Choosing N-representability conditions beyond P, Q and G: 7 electrons in 6 orbitals of Mn(CN)₄²⁻ with its Mn–C2, Mn–C4, Mn–C6 and Mn–C8 bonds stretched to 4.95 Å

Mn(CN)₄²⁻, tetrahedral at the metal, with its Mn–C2, Mn–C4, Mn–C6 and Mn–C8 bonds stretched from 1.99 to 4.95 Å. Bond lengths in Å: C2–N3 1.17. We keep 7 electrons in 6 localized ROHF/6-31G orbitals of the doublet, and freeze the other 72. Filled in the mean field: 1 = sp(C2), 2 = π′(C2–N3), 3 = π(C2–N3). Half filled: 4 = d(Mn). Empty: 5 = π*′(C2–N3), 6 = π*(C2–N3).

H = Σ h_pq E_pq + ½ Σ (pq|rs)(E_pq E_rs − δ_qr E_ps), where E_pq = a_p†a_q + b_p†b_q, and a and b annihilate up and down electrons. Our bounds are for this finite model, defined by these rounded integrals, with h_pq = h_qp, (pq|rs) = (qp|rs) = (rs|pq) and all others zero. All energies are in millihartree.
h11 = −2332, h22 = −2433, h33 = −2433, h44 = −1347, h55 = −2161, h66 = −2161, h14 = 1, h25 = −58, h36 = −58
(11|11) = 558, (11|22) = 364, (11|33) = 364, (11|44) = 129, (11|55) = 435, (11|66) = 435, (22|22) = 513, (22|33) = 471, (22|44) = 94, (22|55) = 512, (22|66) = 475, (33|33) = 513, (33|44) = 94, (33|55) = 475, (33|66) = 512, (44|44) = 885, (44|55) = 99, (44|66) = 99, (55|55) = 549, (55|66) = 505, (66|66) = 549
(12|12) = 27, (13|13) = 27, (15|15) = 56, (16|16) = 56, (23|23) = 21, (25|25) = 152, (26|26) = 15, (35|35) = 15, (36|36) = 152, (56|56) = 22
(11|25) = 113, (11|36) = 113, (22|25) = −53, (22|36) = −45, (33|25) = −45, (33|36) = −53, (44|14) = −1, (44|25) = 10, (44|36) = 10, (55|25) = −8, (55|36) = −10, (66|25) = −10, (66|36) = −8
(12|15) = 38, (13|16) = 38, (23|26) = −4, (23|35) = −4, (23|56) = 18, (25|36) = 122, (26|35) = 15, (26|56) = 1, (35|56) = 1

How cheaply can we bound the energy E of the lowest doublet to within 0.4? The variational 2-RDM (two-electron reduced density matrix) lower bound, or bootstrap, is a semidefinite program. Its unknowns are the one- and two-body moments (expectation values), and it minimizes ⟨H⟩ under conditions that the true state meets. The moments that it finds, the minimizer, need not be those of any state. They can be taken real, and averaged over spin rotations and the changes of orbitals' signs that leave H unchanged. For an open shell, averaging over rotations makes the program smaller but the bound weaker. We start with the sum rules ⟨N⟩ = 7, ⟨E_pq N⟩ = 7⟨E_pq⟩ and ⟨S²⟩ = ¾, and with ⟨O†O⟩ ≥ 0 for every O that removes two electrons (the P condition), adds two (Q) or moves one (G). At each step we try further conditions, going on to larger ones, up to a limit, if none gains much. We shortlist them by their results, and from that list keep the cheapest that meets the target, or else the cheapest that gains at least nine tenths as much as the best.

For orbital 1, say, α1 = a1†a1, β1 = b1†b1, α1′ = 1 − α1, n1 = E11, m1 = 2 − n1, q1 = n1 − 1, S1 is its spin, and z1, s1 and d1 project on zero, single and double occupation. A configuration lists the number of electrons in each orbital. The upper bound comes from a trial state, here the lowest doublet eigenvector, at −8961.713. Its main configurations, with their weights rounded down, are 222100 93.5%, 211111 2.3%, 202120 1.7%, 220102 1.7%, 022120 0.20%, 022102 0.20%. Numbers are computed in floating point unless they are called proved. Proved bounds are rounded outwards. Unproved energies and gains can be off by 1 in their last digit, as we round them so that they add up. Working uses the printed numbers, an expectation value given without working uses the unrounded moments, and a 0 may be a small number rounded.

Step 1. P, Q and G give −8968.031, which leaves a gap of 6.318. We show a few of the moments, rounded, in units of 10⁻⁴. We mostly pick ones that differ a lot from the trial state's, or that a test below depends on.
moment | meaning | trial state | minimizer
d5 | π*′(C2–N3) doubly occupied | 214 | 267
q4 | excess electrons in d(Mn) | 0 | 144
s4 | d(Mn) singly occupied | 10000 | 9856
q4n5 | excess electrons in d(Mn) times electrons in π*′(C2–N3) | 0 | 304
q4n6 | excess electrons in d(Mn) times electrons in π*(C2–N3) | 0 | 304
S2·S6 | spin correlation of π′(C2–N3) and π*(C2–N3) | 49 | 84
E52E63 | electrons from π′(C2–N3) to π*′(C2–N3) and from π(C2–N3) to π*(C2–N3) | −2916 | −3200
Against the trial state, the minimizer changes the terms of H that move no electrons by +8.93. Among the others, it saves most on moving two electrons from π′(C2–N3) and π(C2–N3) to π*′(C2–N3) and π*(C2–N3) (−7.64), then a pair from sp(C2) to π*′(C2–N3) (−3.37), then a pair from sp(C2) to π*(C2–N3) (−3.37).

Erdahl's T1 condition is ⟨O†O + OO†⟩ ≥ 0 for any sum O of products of three annihilators. The three-body terms cancel. T2 is like T1, but for products of a creator followed by two annihilators. The negative eigenvalues of the whole T1 matrix, over spin orbitals, add up to −1465 in those units, with most weight on products of the orbitals 156 (37%), 256 (6%), 356 (6%) and 225 (6%). Those of T2 add up to −8427, led by 2†16 (7%), 3†15 (7%), 1†23 (6%) and 2†15 (5%).

To find the numbered tests, we scan thousands of simple inequalities at the minimizer, and pick a few that it breaks, favouring short ones with a large estimated gain.

(1) An odd number of electrons in π*′(C2–N3) and π*(C2–N3) leaves a net spin. With Y = 2 q4 − n5 − n6 + 1 and T = S5 + S6, Y + 2Tz is odd, so its square is at least 1, and averaging over rotations gives 3Y² + 4T² ≥ 3.
⟨Y²⟩ = ⟨5 + 4 q4 − n5 − n6 − 4 s4 + 2 d5 + 2 d6 − 4 q4n5 − 4 q4n6 + 2 n5n6⟩ = 50000 + 4(144) − 748 − 748 − 4(9856) + 2(267) + 2(267) − 4(304) − 4(304) + 2(416) = 9124
⟨T²⟩ = ⟨¾ s5 + ¾ s6 + 2 S5·S6⟩ = ¾(213) + ¾(213) + 2(−107) = 105.5
⟨3Y² + 4T² − 3⟩ = 3(9124) + 4(105.5) − 30000 = −2206, which is impossible. The trial state gives 1262. Mixing in 2206/3468 ≈ 64% of the trial state would repair it, so alone it can close at most that much of the gap.

(2) The spin of π′(C2–N3) can couple to π*(C2–N3) only while that holds one electron, and S2·S6 is −¾ in a singlet and ¼ in a triplet. So S2·S6 ≤ ¼ s6.
⟨¼ s6 − S2·S6⟩ = ¼(213) − 84 ≈ −31, which is impossible. The trial state gives 10.3. So alone it can close at most 31/41.3 ≈ 75% of the gap.

(3) W = 3 S2·S5 − 5 S3·S5 vanishes unless π*′(C2–N3) has an unpaired electron. If only orbital 2 has one too, W ≥ −9/4, and if only 3 has, W ≥ −5/4. If both have, W is −½ in the quartet and −3 or 4 in the doublets. So W ≥ −3 s5.
⟨3 s5 + 3 S2·S5 − 5 S3·S5⟩ = 3(213) + 3(−153) − 5(84) = −240, which is impossible. The trial state gives 2.8.

T2′ extends T2 by letting each of its two squares add its own single annihilators, on any of the same orbitals, to O. Braces limit O to some orbitals. Three sets in braces give the orbitals for each of O's three factors. Doublet or quartet limits O to that spin. We can ask that a few orbitals have a positive reduced density matrix, with only the electron numbers and spins that the other orbitals can complete. Its higher moments are new unknowns, shared with any other condition on those orbitals.
A condition's cost is its number of Lagrange multipliers: one for an equation or inequality, and r(r + 1)/2 for each spin block with r rows, which makes 2034 for P, Q and G. Its least eigenvalue is that of its matrix at the current minimizer, in the moments' units, with a row for each distinct product of operators. Its gain is the rise in the bound when we add it and solve again. A density matrix has a row for each allowed state. Higher moments are chosen to make the least eigenvalue as large as possible, even where kept conditions share them.
To search for good orbitals for a type of condition, we estimate the gains of many choices, solve with up to three of the most promising, and list the best. Other candidates may just take the orbitals of a numbered test. In all we solve with 16 conditions, and list 10.
condition | cost | least eigenvalue | gain
(1) alone | 1 | – | 0.172
(3) alone | 1 | – | 0.089
(2) alone | 1 | – | 0.068
(2) for every choice of orbitals | 30 | – | 0.218
T2′ on {2,6} | 81 | −56 | 0.065
T1 on {5,6}{5,6}{1,2,3} | 84 | −37 | 0.677
T2 on {1,2,3}†{1}{5,6} | 99 | −57 | 0.646
density matrix of {2,3,5} | 104 | −4.1 | 0.375
quartet T1 | 210 | −53 | 0.204
doublet T2 on {1,2,3}†{1,2}{5,6} | 300 | −88 | 1.258
We keep doublet T2 on {1,2,3}†{1,2}{5,6}, and the gap falls to 5.060.

Step 2.
moment | meaning | trial state | minimizer
S2·S4 | spin correlation of π′(C2–N3) and d(Mn) | 0 | 94
S4·S5 | spin correlation of d(Mn) and π*′(C2–N3) | 0 | 84
S4·S6 | spin correlation of d(Mn) and π*(C2–N3) | 0 | −147
E61² | a pair from sp(C2) to π*(C2–N3) | −905 | −1382
E52E63 | electrons from π′(C2–N3) to π*′(C2–N3) and from π(C2–N3) to π*(C2–N3) | −2916 | −3194

The negative eigenvalues of T1 add up to −1076, led by 245 (15%), 356 (13%), 346 (11%) and 256 (7%). Those of T2 add up to −5481, led by 4†25 (4%), 1†36 (4%), 3†15 (4%) and 6†36 (4%).

(4) Let T = S1 + S4, the spin of sp(C2) and d(Mn), and R = S − T. They must couple to spin ½, so T·S = ½(S² + T² − R²) is 0 if T² = 0, and otherwise has these ranges: T² = ¾, −¼ to ¾; T² = 2, −½ to 1. So T² − T·S ≥ 0.
⟨T·R⟩ = ⟨S1·S2 + S1·S3 + S1·S5 + S1·S6 + S2·S4 + S3·S4 + S4·S5 + S4·S6⟩ = −1 + 1 + 0 + 0 + 94 + 6 + 84 + (−147) = 37
With T·S = T² + T·R, ⟨T² − T·S⟩ = ⟨−T·R⟩ = −37, which is impossible. The trial state gives 0.

(5) While d(Mn) holds one electron, the other orbitals have spin 0 or 1, to make ½ in all. Then S4·S = ½(S² + S4² − (S − S4)²) is ¾ or −¼. So S4·S ≤ ¾ s4.
⟨S4·S⟩ = ⟨¾ s4 + S1·S4 + S2·S4 + S3·S4 + S4·S5 + S4·S6⟩ = ¾(9897) + 0 + 94 + 6 + 84 + (−147) ≈ 7460
⟨¾ s4 − S4·S⟩ = ¾(9897) − 7460 ≈ −37, which is impossible. The trial state gives 0.

We solve with 23 conditions, and list 12.
condition | cost | least eigenvalue | gain
(4) alone | 1 | – | 0.256
(5) for every choice of orbitals | 6 | – | 0.251
quartet T1 on {1,2,3,5,6} | 55 | −15 | 0.063
T2′ on {2,6} | 81 | −25 | 0.029
T1 on {5,6}{5,6}{1,2,3} | 84 | −23 | 0.326
T1 on {2,3}{3,6}{2,3,5} | 101 | −24 | 0.413
T2 on {1,2,3,4,6}†{6}{1,3} | 265 | −41 | 0.532
doublet T2 on {4,5,6}†{2,3}{5,6} | 300 | −119 | 0.549
density matrices of {1,2,4}, {1,3,6}, {1,4,5} and {1,4,6} | 416 | −4.1 | 1.382
quartet T2 on {1,2,5,6}†{1,3,5,6}{2,3,5,6} | 820 | −41 | 1.752
T2 on {1,2,3}†{5,6}{1,2,3} | 837 | −41 | 1.262
T1 on {1,2,3,5,6} | 875 | −64 | 2.443
We keep T1 on {1,2,3,5,6}, and the gap falls to 2.617.

Step 3.
moment | meaning | trial state | minimizer
q4 | excess electrons in d(Mn) | 0 | 12
m1q4 | holes in sp(C2) times excess electrons in d(Mn) | 0 | 51
S2·S4 | spin correlation of π′(C2–N3) and d(Mn) | 0 | 118
S4·S6 | spin correlation of d(Mn) and π*(C2–N3) | 0 | −162
E52E63 | electrons from π′(C2–N3) to π*′(C2–N3) and from π(C2–N3) to π*(C2–N3) | −2916 | −3162

The negative eigenvalues of T1 add up to −202, led by 245 (47%), 346 (17%), 246 (14%) and 144 (14%). Those of T2 add up to −1530, led by 2†24 (9%), 6†46 (9%), 4†25 (8%) and 3†34 (7%).

(6) This tests a diagonal element of T1 on sp(C2) and d(Mn), with u = a1a4b4, writing (u,v) for ⟨u†v + vu†⟩.
(u,u) = ⟨α1α4β4 + α1′α4′β4′⟩ = ⟨½ + ½ q4 − ½ s4 − ½ m1q4⟩ = 5000 + ½(12) − ½(9988) − ½(51) = −13.5, which is impossible. The trial state gives 0.

We solve with 21 conditions, and list 11.
condition | cost | least eigenvalue | gain
(6) alone | 1 | – | 0.029
T1 on {1,4} | 3 | −14 | 0.029
T2′ on {1,5} | 81 | −0.02 | 0.000
quartet T1 | 210 | 0 | 0.000
doublet T2 on {4,5,6}†{2,3}{2,3,5,6} | 666 | −62 | 0.085
T2 on {4,5,6}†{2,3}{2,5,6} | 681 | −62 | 0.122
quartet T2 on {1,2,5,6}†{1,3,5,6}{2,3,5,6} | 820 | −6.0 | 0.203
density matrix of {2,3,5,6} | 846 | −0.54 | 1.687
T1 on {1,2,3,4,5} | 875 | −47 | 0.029
quartet T2 on {1,2,3,5,6} | 1275 | −14 | 0.262
doublet T2 on {2,3,4,5,6}†{5,6}{2,3,6} | 1540 | −62 | 0.102
The last addition has cut the gain of quartet T2 on {1,2,5,6}†{1,3,5,6}{2,3,5,6} from 1.752 to 0.203. We keep the density matrix of {2,3,5,6}, and the gap falls to 0.930.

Step 4. The unit is now 10⁻⁵.
moment | meaning | trial state | minimizer
s4 | d(Mn) singly occupied | 100000 | 99521
z1 | sp(C2) empty | 453 | 523
S1·S4 | spin correlation of sp(C2) and d(Mn) | 0 | −283
S1·S6 | spin correlation of sp(C2) and π*(C2–N3) | 0 | 39
E52E63 | electrons from π′(C2–N3) to π*′(C2–N3) and from π(C2–N3) to π*(C2–N3) | −29164 | −29804
Against the trial state, the minimizer changes the terms of H that move no electrons by +2.23. Among the others, it saves most on moving two electrons from π′(C2–N3) and π(C2–N3) to π*′(C2–N3) and π*(C2–N3) (−1.41), then an electron from π(C2–N3) to π*(C2–N3) (−0.46), then an electron from π′(C2–N3) to π*′(C2–N3) (−0.46).

The whole T1 matrix has hardly any negative part. The negative eigenvalues of T2 add up to −5544, led by 1†14 (10%), 1†23 (7%), 6†36 (4%) and 5†25 (4%).

(7) The spin of π*(C2–N3) can couple to sp(C2) only while that holds one electron. So S1·S6 ≤ ¼ s1.
⟨¼ s1 − S1·S6⟩ = ¼(104) − 39 = −13, which is impossible. The trial state gives 0.

We solve with 15 conditions, and list 8.
condition | cost | least eigenvalue | gain
density matrix of {1,6} | 15 | −6.4 | 0.009
doublet T2 on {1}†{1,2,3}{1,5,6} | 153 | −57 | 0.109
quartet T1 | 210 | 2.3 | 0.000
T2′ on {1,3,6} | 606 | −71 | 0.060
density matrices of {1,3,4,5} and {1,4,5,6} | 1692 | −6.8 | 0.399
all of T1 | 2695 | 0 | 0.000
T2′ on {1,4,5,6} | 2928 | −138 | 0.268
T2′ on {1,2,3,5,6}†{1,6}{2,3,5,6} | 4285 | −101 | 0.229
We keep the density matrices of {1,3,4,5} and {1,4,5,6}, and the gap falls to 0.531.

Step 5. The unit is now 10⁻⁴.
moment | meaning | trial state | minimizer
q4 | excess electrons in d(Mn) | 0 | 22
s4 | d(Mn) singly occupied | 10000 | 9978
S2·S4 | spin correlation of π′(C2–N3) and d(Mn) | 0 | 29
E52 | an electron from π′(C2–N3) to π*′(C2–N3) | 67 | 65
E62E53 | electrons from π′(C2–N3) to π*(C2–N3) and from π(C2–N3) to π*′(C2–N3) | 614 | 667

The whole T1 matrix has hardly any negative part. The negative eigenvalues of T2 add up to −216, led by 5†25 (7%), 6†36 (7%), 1†15 (5%) and 1†16 (5%).

We solve with 9 conditions, and list 7.
condition | cost | least eigenvalue | gain
quartet T1 | 210 | 0.78 | 0.000
density matrices of {1,2,3}, {1,2,4}, {1,2,5} and {1,3,6} | 416 | −0.33 | 0.182
quartet T2 on {1,5,6}†{1,3,4,5,6}{2,3,4,5,6} | 1035 | −2.5 | 0.054
all of T1 | 2695 | 0 | 0.000
T2′ on {1,4,5,6} | 2928 | 0.49 | 0.000
T2 on {1,2,5,6}†{2,3,5,6}{1,2,3,5,6} | 5476 | −3.7 | 0.101
doublet T2 on {1,2,3,5,6}†{1,3,6}{1,2,3,5,6} | 5565 | −6.7 | 0.126
We keep the density matrices of {1,2,3}, {1,2,4}, {1,2,5} and {1,3,6}, and the gap falls to 0.349.

These five additions cost 4129, and meet the target. Leaving out each addition in turn would lose 0.000, 0.062, 1.956, 0.192 and 0.182. So doublet T2 on {1,2,3}†{1,2}{5,6}, the costliest that the target can spare, could now be dropped, which would save 300 and leave a gap of 0.349. For comparison, P, Q and G would leave 2.611 with all of T1 at a cost of 2695, or 0.811 with all of T2′ at a cost of 30201.

For the member of the multiplet with Sz = S, which S₊ annihilates, instead of the average over rotations, P, Q and G alone would cost 5772 and leave an energy gap of 5.480.

For the conditions that we kept, the Lagrange multipliers write H as a constant plus terms with nonnegative expectation values (a sum-of-squares certificate, too long to print). Rounding them and the trial state, checking in exact arithmetic and rounding the result outwards proves −8962.063 ≤ E ≤ −8961.712.
Evaluating the certificate in the trial state shows where the remaining gap is, rounded so as to add up: 0.017 in Q, 0.153 in G, 0.029 in T1 on {1,2,3,5,6}, 0.020 in the density matrix of {2,3,5,6}, 0.080 in the density matrices of {1,3,4,5} and {1,4,5,6} and 0.050 in the density matrices of {1,2,3}, {1,2,4}, {1,2,5} and {1,3,6}. The other conditions have under 0.001 each.